Error bounds on the valence population of H in HSO

HSO lies in the yz plane, with z pointing from S to O and H on the +y side. It has S–H = 1.39 Å, S–O = 1.53 Å and ∠HSO = 104°. Ĥ is the Coulomb Hamiltonian of 13 electrons (12 more are frozen) in 9 orbitals: 6a′² 7a′² 8a′² 9a′² 2a″² 10a′² 3a″¹ of Hartree–Fock (ROHF) in cc-pVDZ, and the 2 virtual combinations closest to the STO-3G space. Its rounded integrals define a finite-basis problem, not the continuum one. Energies are in mEh, with totals counted from E(ROHF) = −472.908 Eh. The spin-averaged Fock levels are 6a′ −1386 (74% on O), 7a′ −923 (60% on S), 8a′ −656 (52% on O), 9a′ −594 (67% on O), 2a″ −506 (78% on S), 10a′ −457 (41% on O), 3a″ −193 (78% on O), 11a′ 361 (52% on S) and 12a′ 419 (61% on S). Percentages are uncertified weights of orbitals on atoms and, below, of vectors in excitations i → a of the ROHF determinant (only the largest are listed).

ψ is the lowest of 910 ²A″ states (in Cs), and A is the valence population of H, the number of electrons in its atomic orbital. Operators are projected on these states. Atomic orbitals are the valence STO-3G functions, projected on the active orbitals and Löwdin-orthogonalized. Enclose ⟨A⟩ in ψ from the means E, a and standard deviations σ, Δ of Ĥ, A in trial states φ: Ritz vectors in the Hartree–Fock determinant's Krylov spaces. A sharp floor under the second level may be used. Bounds are rounded outwards. Widths are taken from the printed bounds; other table entries, intermediate steps and diagnostics use unrounded values.

As an exception, ratios quoted in the text come from the printed numbers. Bounds on sin θ are rounded up, and the worst-case cos θ down.

The one-electron matrix of A has the rounded eigenvalues 0 (×8), 1. Filling the unrounded ones from either end with 7 up spins and 6 down spins gives A₋ = 0 ≤ A ≤ A₊ = 2. Shell by shell, ROHF gives 2×0.0061 (6a′) + 2×0.1435 (7a′) + 2×0.1664 (8a′) + 2×0.0040 (9a′) + 2×0.1958 (10a′) ≈ 1.03. The determinant's Δ² = 2×0.298² (10a′ → 11a′) + 2×0.275² (8a′ → 11a′) + 2×0.255² (7a′ → 11a′) + 2×0.0762² (10a′ → 12a′) + 2×0.0703² (8a′ → 12a′) + 2×0.0653² (7a′ → 12a′) + … ≈ 0.707², and its σ² = 300² is 11% 9a′ 2a″ → 3a″ 12a′, 8.3% 6a′² → 12a′² and 7.6% 9a′² → 12a′². The second ²A″ level (84% 2a″ → 3a″), rounded down, is β = 140. A verified Cholesky factorization of Ĥ − β plus a rank-one term proves that only ψ lies below it (this step needs the whole matrix, and is not timed below).

Write ψ = φ cos θ + χ sin θ, with χ ⊥ φ. Any admixture of levels above β adds to the spread of φ's energy, so (Temple, Eckart) tan θ ≤ σ/(β − E), which for Krylov 2 is 119.0/(140 + 52.3): at worst, sin θ = 0.5263 and cos θ = 0.8502. If B ⪰ 0 has mean b in φ, Cauchy–Schwarz gives ⟨B⟩ ≥ ⟨ψ|B|φ⟩²/b ≥ (b cos θ − Δ sin θ)²/b for a positive bracket (Weinhold). Here a = 1.033 and Δ = 0.6506. For B = A the bracket is 1.033×0.8502 − 0.6506×0.5263 = 0.536, so ⟨A⟩ ≥ 0.536²/1.033 ≈ 0.27. For B = 2 − A the bracket is 0.967×0.8502 − 0.6506×0.5263 = 0.480, so ⟨A⟩ ≤ 2 − 0.480²/0.967 ≈ 1.77.

The same steps for each trial state, with the milliseconds taken to find it, give:
φ | dimension | ms | E | σ | a | Δ | sin θ ≤ | lower | upper
ROHF | 1 | <0.1 | 0.0 | 300 | 1.031 | 0.707 | 0.907 | A₋ | A₊
Krylov 2 | 2 | 3 | −52.3 | 119 | 1.033 | 0.651 | 0.527 | 0.27 | 1.77
Krylov 4 | 4 | 5 | −60.9 | 48.4 | 1.039 | 0.623 | 0.235 | 0.71 | 1.36
Krylov 6 | 6 | 7 | −62.9 | 35.3 | 1.045 | 0.621 | 0.172 | 0.81 | 1.28
Krylov 8 | 8 | 9 | −64.0 | 19.3 | 1.051 | 0.625 | 0.0945 | 0.92 | 1.18
Krylov 12 | 12 | 12 | −64.3 | 3.86 | 1.051 | 0.624 | 0.0190 | 1.027 | 1.075
Krylov 16 | 16 | 14 | −64.3 | 0.393 | 1.0495 | 0.625 | 0.00193 | 1.0470 | 1.0520
Krylov 24 | 24 | 18 | −64.3 | 0.00838 | 1.04955 | 0.625 | 4.11×10⁻⁵ | 1.04950 | 1.04961

The ROHF value, 1.031329, is first excluded by Krylov 16, and Krylov 24 proves that correlation in this space raises ⟨A⟩ by 0.01817 to 0.01829. The net charge on H, 1 − ⟨A⟩, lies in [−0.04961, −0.04950]. The width at Krylov 24 is 0.60% of 0.0183, the distance from ROHF's 1.0313 to the uncertified true 1.0496.

Diagonalization (uncertified) gives E₀ = −64.28 and ⟨A⟩ = 1.049552, and locates the slack. For some of the trial states, the table compares the bound on sin θ that an exact E₀ would allow with the true value, and then shows what the error χ is made of and how much it changes ⟨A⟩:
φ | E − E₀ | Eckart's √((E − E₀)/(β − E₀)) | true sin θ | χ | unsigned cosine of χ and (A − a)φ | linear term, sin 2θ ⟨χ, Aφ⟩ | ⟨A⟩ − a
Krylov 2 | 12 | 0.25 | 0.17 | 65% singles | 0.068 | 0.014 | 0.016
Krylov 4 | 3.4 | 0.13 | 0.12 | 86% singles | 0.068 | 0.0098 | 0.011
Krylov 6 | 1.4 | 0.082 | 0.069 | 90% singles | 0.048 | 0.0041 | 0.0043
Krylov 8 | 0.28 | 0.037 | 0.025 | 86% singles | 0.062 | −0.0019 | −0.0019
Krylov 12 | 0.0096 | 0.0069 | 0.0039 | 61% singles | 0.28 | −0.0013 | −0.0013

At Krylov 4, the bound on sin θ is 2.0 times the truth: it allows for an error only 204 above E₀, while the root-mean-square excitation is 418.

With Krylov 24's sin θ ≤ 4.11×10⁻⁵, the same quantity at some other places is bounded too:
place | range | ROHF | a | Δ | lower | upper
S | [3, 8] | 5.5435 | 5.48838 | 0.920 | 5.48830 | 5.48846
O | [3, 8] | 6.4252 | 6.46207 | 0.721 | 6.46201 | 6.46214

This proves the order H < S < O.

Varying ∠HSO, with new orbitals, Krylov 24 gives:
∠HSO | β − E | σ | sin θ ≤ | range | a | Δ | lower | upper
90° | 209 | 0.00878 | 4.20×10⁻⁵ | [0, 2] | 1.02593 | 0.623 | 1.02587 | 1.02598
104° | 204 | 0.00838 | 4.11×10⁻⁵ | [0, 2] | 1.04955 | 0.625 | 1.04950 | 1.04961
120° | 199 | 0.0120 | 6.05×10⁻⁵ | [0, 2] | 1.05936 | 0.623 | 1.05928 | 1.05945
140° | 191 | 0.0332 | 0.000174 | [0, 2] | 1.05321 | 0.617 | 1.05299 | 1.05343
160° | 142 | 0.156 | 0.00111 | [0, 2] | 1.0162 | 0.604 | 1.0149 | 1.0176

So ⟨A⟩ is higher at 120° than at any other value shown.